Spin-polarized electrons in a Landau level at ν = 4/9 with V₁ and V₃ repulsion: bounds in the thermodynamic limit

Spin-polarized electrons are restricted to a Landau level of the infinite plane, at filling ν = 4/9. Pairs of relative angular momentum m have the energies V₁ = 1 and V₃ = 0.5, and the others none. The magnetic length is 1. Bound e, the least energy per particle of a translation-invariant state.

Bounds are rounded outwards (lower ones down, upper ones up). Gaps come from the printed numbers.

Uniform Hartree–Fock has e₀ = 2ν Σ V_m = 4/3. Fourier components b_G of the local filling add Σ b_G² U(G)/(2ν), where U = 4 Σ V_m L_m(G²) exp(−G²/2) = (6 − 10 G² + 3 G⁴ − (1/3) G⁶) exp(−G²/2). These periodic states (the crystals are triangular), averaged over translations, bound e from above. Each shows its first shells with |b_G| > 0.002, with U at the unrounded G, and r collects the other shells and the rounding.
Stripes of wave number 1.35, G ≈ 1.35, 2.70, 4.05: e₀ + (9/8)·[2·0.313²·(−1.720) + 2·0.054²·(−0.956) + 2·0.092²·(−0.225) + r] ≤ 0.943, with r ≈ −0.001.
Electron crystal, G ≈ 1.80, 3.11, 3.59: e₀ + (9/8)·[6·0.197²·(−1.242) + 6·0.045²·(−0.886) + 6·0.010²·(−0.537) + r] ≤ 0.995, with r ≈ −0.001.
Two-electron bubbles, G ≈ 1.27, 2.20, 2.54: e₀ + (9/8)·[6·0.177²·(−1.662) + 6·0.027²·(−0.882) + 6·0.055²·(−0.920) + r] ≤ 0.933, with r ≈ −0.023.
Three-electron bubbles, G ≈ 1.04, 1.80, 2.07: e₀ + (9/8)·[6·0.173²·(−0.991) + 6·0.036²·(−1.242) + 6·0.058²·(−0.936) + r] ≤ 1.082, with r ≈ −0.017.

The pair projector on m has the Fourier transform 4π L_m(q²) exp(−q²/2), with Laguerre's L_m. A positive-definite interaction costs at least its Hartree energy less its self-energy, which for that projector is ν − (−1)^m per particle. Pairs with even m don't occur, so their energies can be changed freely, and the others can be lowered. So use any pair energies w_m with w_m ≤ V_m for odd m and P(x) = Σ w_m L_m(x) ≥ 0 for x = q² ≥ 0. Then e ≥ −(5/9) Σ_even w_m + (13/9) Σ_odd w_m.
With w₀, …, w₄ = 1.882, 1, 0.77, 0.416, 0.209, Σ w_m L_m(x) = 4.277 − 4.624 x + 3.272 x²/2! − 1.252 x³/3! + 0.209 x⁴/4!. An exact root count shows P ≥ 0, with local minima of 0.00099 at q ≈ 1.51 and 0.0052 at q ≈ 3.11. So e ≥ (−5/9)·2.861 + (13/9)·1.416 ≥ 0.455.

The table gives the best such bound, with w_m to six places, as more m are used, so its rows are separate certificates that can beat the more coarsely rounded working above. It also describes the dual optimum (uncertified): the rings where P = 0, which carry all its structure factor, and its pairs per particle in each channel, which would be 8/9 without correlations.
m ≤ | e ≥ | gap | first rings, q | pairs, m = 1, 3, … | time
0 | 0.000 | 233% | – | – | 7 ms
2 | 0.000 | 233% | – | – | 0.1 s
4 | 0.456 | 119% | 1.51, 3.11 | 0.46, 0 | 0.5 s
6 | 0.456 | 119% | 1.51, 3.11 | 0.46, 0, 3.07 | 0.5 s
8 | 0.456 | 119% | 1.51, 3.11 | 0.46, 0, 3.06, 0.44 | 0.5 s
12 | 0.491 | 111% | 1.48, 2.81, 3.25 | 0.49, 0, 2.73, 0.57 | 0.5 s
20 | 0.503 | 108% | 1.47, 2.89, 3.39 | 0.50, 0, 2.59, 0.85 | 0.6 s
32 | 0.504 | 107% | 1.46, 2.87, 3.11 | 0.50, 0, 2.58, 0.85 | 2 s
So 0.504 ≤ e ≤ 0.933, with the lower bound from the row m ≤ 32, whose own certificate isn't printed. Gaps are shares of e₀ − 0.933 ≈ 0.4, and include the trial state's error.

Other fillings, with m ≤ 20:
ν | e ≥ | e ≤ | best state tried
1/6 | 0.000 | 0 | Laughlin 1/5 with quasiholes
1/4 | 0.000 | 0.166 | electron crystal
1/3 | 0.062 | 0.492 | electron crystal
2/5 | 0.320 | 0.783 | stripes of wave number 1.35
1/2 | 0.744 | 1.139 | two-electron bubbles